The order of the low levels of LiH₅⁶⁺ (triangle with its midpoints, R = 1.5 bohr)

Two electrons move in the continuum around fixed nuclei: Li, H(1) and H(2) form an equilateral triangle of side 2R, and H(3), H(4) and H(5) are the midpoints of the sides opposite them, in that order, where R = 1.5. In atomic units Ĥ = h₁ + h₂ + 1/r₁₂, with h = −∇²/2 − 3/r_Li − 1/r_H(1) − 1/r_H(2) − 1/r_H(3) − 1/r_H(4) − 1/r_H(5). Energies omit the nuclear repulsion, 7·1/1.5 + 2·3/1.5 + 2·1/2.598 + 3/2.598 + 1/3 + 2·3/3 ≈ 12.925. The point group is C2v, with Li at (0, 0, 1.30), H(1) at (0, 1.50, −1.30), H(3) at (0, 0, −1.30) and H(4) at (0, −0.75, 0) and the others placed by symmetry. Levels are numbered 1¹A₁, 2¹A₁, … in each sector. How much of their order can be proved?

Bounds are rounded outwards (lower ones down, upper ones up). Gaps come from the printed numbers.

The states of h below −1.36 are counted by the eigenvalues above 1 of its Birman–Schwinger kernel. Expanding that in 1710 Sturmians, with a bound on the rest, shows that eigenvalue number 32 is at most 0.984, so there are only 31: 14×a₁ + 8×b₂ + 6×b₁ + 3×a₂. Gaussian orbitals |i⟩ approximate those, and 2×b₁ + 2×b₂ + 3×a₁ more allow for correlation. Bounds on their residuals prove h ≥ Σ eᵢ|i⟩⟨i| − 1.36(1 − P), where P projects on all 38. These are the main ones used below, with their radius about the centre of charge, their mean inverse distance from each kind of centre (which shows where they sit) and their e:

orbital | √⟨r²⟩ | ⟨1/r_Li⟩ | ⟨1/r_H(1)⟩ | ⟨1/r_H(3)⟩ | ⟨1/r_H(4)⟩ | e
1a₁ | 1.36 | 2.94 | 0.34 | 0.40 | 0.70 | −6.936
2a₁ | 1.17 | 0.75 | 0.56 | 0.89 | 1.06 | −4.799
1b₂ | 1.47 | 0.63 | 0.57 | 0.60 | 0.99 | −3.974
3a₁ | 1.64 | 0.65 | 0.63 | 1.09 | 0.74 | −3.641
1b₁ | 1.6 | 0.76 | 0.40 | 0.49 | 0.68 | −3.425
2b₂ | 1.9 | 0.63 | 0.67 | 0.57 | 0.60 | −3.152
4a₁ | 2.1 | 0.62 | 0.48 | 0.52 | 0.58 | −2.944
2b₁ | 2.0 | 0.60 | 0.45 | 0.59 | 0.55 | −2.707
5a₁ | 2.3 | 0.64 | 0.53 | 0.52 | 0.50 | −2.700
1a₂ | 2.2 | 0.46 | 0.43 | 0.46 | 0.56 | −2.429

Without repulsion a configuration has its bare energy, the sum of its e. A state with an electron outside P is only known to lie above −6.936 − 1.36 = −8.296, a ceiling on every bound from these orbitals. Bazley's projection restores part of the repulsion: by Cauchy–Schwarz, 1/r₁₂ is at least the operator that is (Q r₁₂ Q)⁻¹ on a set Q of configurations and 0 elsewhere, so that replacement lowers every level. Here Q holds all 1444 products, and the true Ĥ in the same space gives upper bounds (61 s). Each gap is relative to the level's distance below the one-electron ion at −6.928.

level | leading configuration (uncertified) | its bare energy | lower | upper | gap
1¹A₁ | (1a₁)² 93% | −6.936 − 6.936 = −13.872 | −12.361 | −12.198 | 3.1%
1³A₁ | 1a₁ 2a₁ 97% | −6.936 − 4.799 = −11.735 | −11.159 | −11.139 | 0.47%
2¹A₁ | 1a₁ 2a₁ 88% | −6.936 − 4.799 = −11.735 | −11.066 | −11.009 | 1.4%
1³B₂ | 1a₁ 1b₂ 95% | −6.936 − 3.974 = −10.910 | −10.351 | −10.329 | 0.65%
1¹B₂ | 1a₁ 1b₂ 93% | −6.936 − 3.974 = −10.910 | −10.330 | −10.302 | 0.83%
2³A₁ | 1a₁ 3a₁ 96% | −6.936 − 3.641 = −10.577 | −10.055 | −10.028 | 0.87%
3¹A₁ | 1a₁ 3a₁ 88% | −6.936 − 3.641 = −10.577 | −9.976 | −9.904 | 2.4%
1³B₁ | 1a₁ 1b₁ 93% | −6.936 − 3.425 = −10.361 | −9.734 | −9.714 | 0.72%
1¹B₁ | 1a₁ 1b₁ 88% | −6.936 − 3.425 = −10.361 | −9.697 | −9.668 | 1.1%
2³B₂ | 1a₁ 2b₂ 91% | −6.936 − 3.152 = −10.088 | −9.551 | −9.522 | 1.1%
2¹B₂ | 1a₁ 2b₂ 86% | −6.936 − 3.152 = −10.088 | −9.508 | −9.462 | 1.8%
3³A₁ | 1a₁ 4a₁ 83% | −6.936 − 2.944 = −9.880 | −9.413 | −9.393 | 0.81%
4¹A₁ | 1a₁ 4a₁ 76% | −6.936 − 2.944 = −9.880 | −9.404 | −9.383 | 0.86%
2³B₁ | 1a₁ 2b₁ 89% | −6.936 − 2.707 = −9.643 | −9.117 | −9.090 | 1.2%
4³A₁ | 1a₁ 5a₁ 78% | −6.936 − 2.700 = −9.636 | −9.098 | −9.074 | 1.1%
2¹B₁ | 1a₁ 2b₁ 82% | −6.936 − 2.707 = −9.643 | −9.076 | −9.032 | 2.1%
5¹A₁ | 1a₁ 5a₁ 61% | −6.936 − 2.700 = −9.636 | −9.049 | −9.007 | 2.0%
1³A₂ | 1a₁ 1a₂ 96% | −6.936 − 2.429 = −9.365 | −8.936 | −8.911 | 1.3%
1¹A₂ | 1a₁ 1a₂ 96% | −6.936 − 2.429 = −9.365 | −8.935 | −8.909 | 1.3%

The same calculation puts every other level at −8.906 or above, so exactly 10·1 + 9·3 = 37 states lie lower, counting each level's spin and spatial degeneracy. The proved order is 1¹A₁ < 1³A₁ < 2¹A₁ < {1³B₂, 1¹B₂} < 2³A₁ < 3¹A₁ < 1³B₁ < 1¹B₁ < 2³B₂ < 2¹B₂ < {3³A₁, 4¹A₁} < {2³B₁, 4³A₁, 2¹B₁, 5¹A₁} < {1³A₂, 1¹A₂}, with chains of overlapping enclosures in braces. Within braces, 2³B₁ lies below 2¹B₁ and 5¹A₁; 4³A₁ lies below 5¹A₁.

Separate Temple–Lehmann bounds with correlated Gaussians narrow 1¹A₁ to [−12.2106669, −12.2106222], 1³A₁ to [−11.140924, −11.140746], 2¹A₁ to [−11.01556, −11.01491] and 1³B₂ to [−10.33325, −10.33108]. That sharpens the order to 1¹A₁ < 1³A₁ < 2¹A₁ < 1³B₂ < 1¹B₂ < 2³A₁ < 3¹A₁ < 1³B₁ < 1¹B₁ < 2³B₂ < 2¹B₂ < {3³A₁, 4¹A₁} < {2³B₁, 4³A₁, 2¹B₁, 5¹A₁} < {1³A₂, 1¹A₂}. Within braces, 2³B₁ lies below 2¹B₁ and 5¹A₁; 4³A₁ lies below 5¹A₁.

Where one configuration makes up at least half of both a triplet and a singlet of the same symmetry, the best of these enclosures test Hund's rule. The means are those of the pure configuration in each spin:

configuration | levels | ⟨r₁₂⟩ | ⟨1/r₁₂⟩ | singlet − triplet | lower level
1a₁ 2a₁ | 1³A₁, 2¹A₁ | 1.87, 1.77 | 0.614, 0.759 | [0.125186, 0.126014] | triplet
1a₁ 1b₂ | 1³B₂, 1¹B₂ | 1.91, 1.85 | 0.610, 0.669 | [0.00108, 0.03125] | triplet
1a₁ 3a₁ | 2³A₁, 3¹A₁ | 2.32, 2.27 | 0.545, 0.658 | [0.052, 0.151] | triplet
1a₁ 1b₁ | 1³B₁, 1¹B₁ | 1.71, 1.62 | 0.695, 0.799 | [0.017, 0.066] | triplet
1a₁ 2b₂ | 2³B₂, 2¹B₂ | 2.27, 2.21 | 0.572, 0.658 | [0.014, 0.089] | triplet
1a₁ 4a₁ | 3³A₁, 4¹A₁ | 2.17, 2.15 | 0.548, 0.616 | [−0.011, 0.030] | undecided
1a₁ 2b₁ | 2³B₁, 2¹B₁ | 2.28, 2.24 | 0.552, 0.618 | [0.014, 0.085] | triplet
1a₁ 5a₁ | 4³A₁, 5¹A₁ | 2.28, 2.25 | 0.540, 0.620 | [0.025, 0.091] | triplet
1a₁ 1a₂ | 1³A₂, 1¹A₂ | 2.42, 2.42 | 0.469, 0.474 | [−0.024, 0.027] | undecided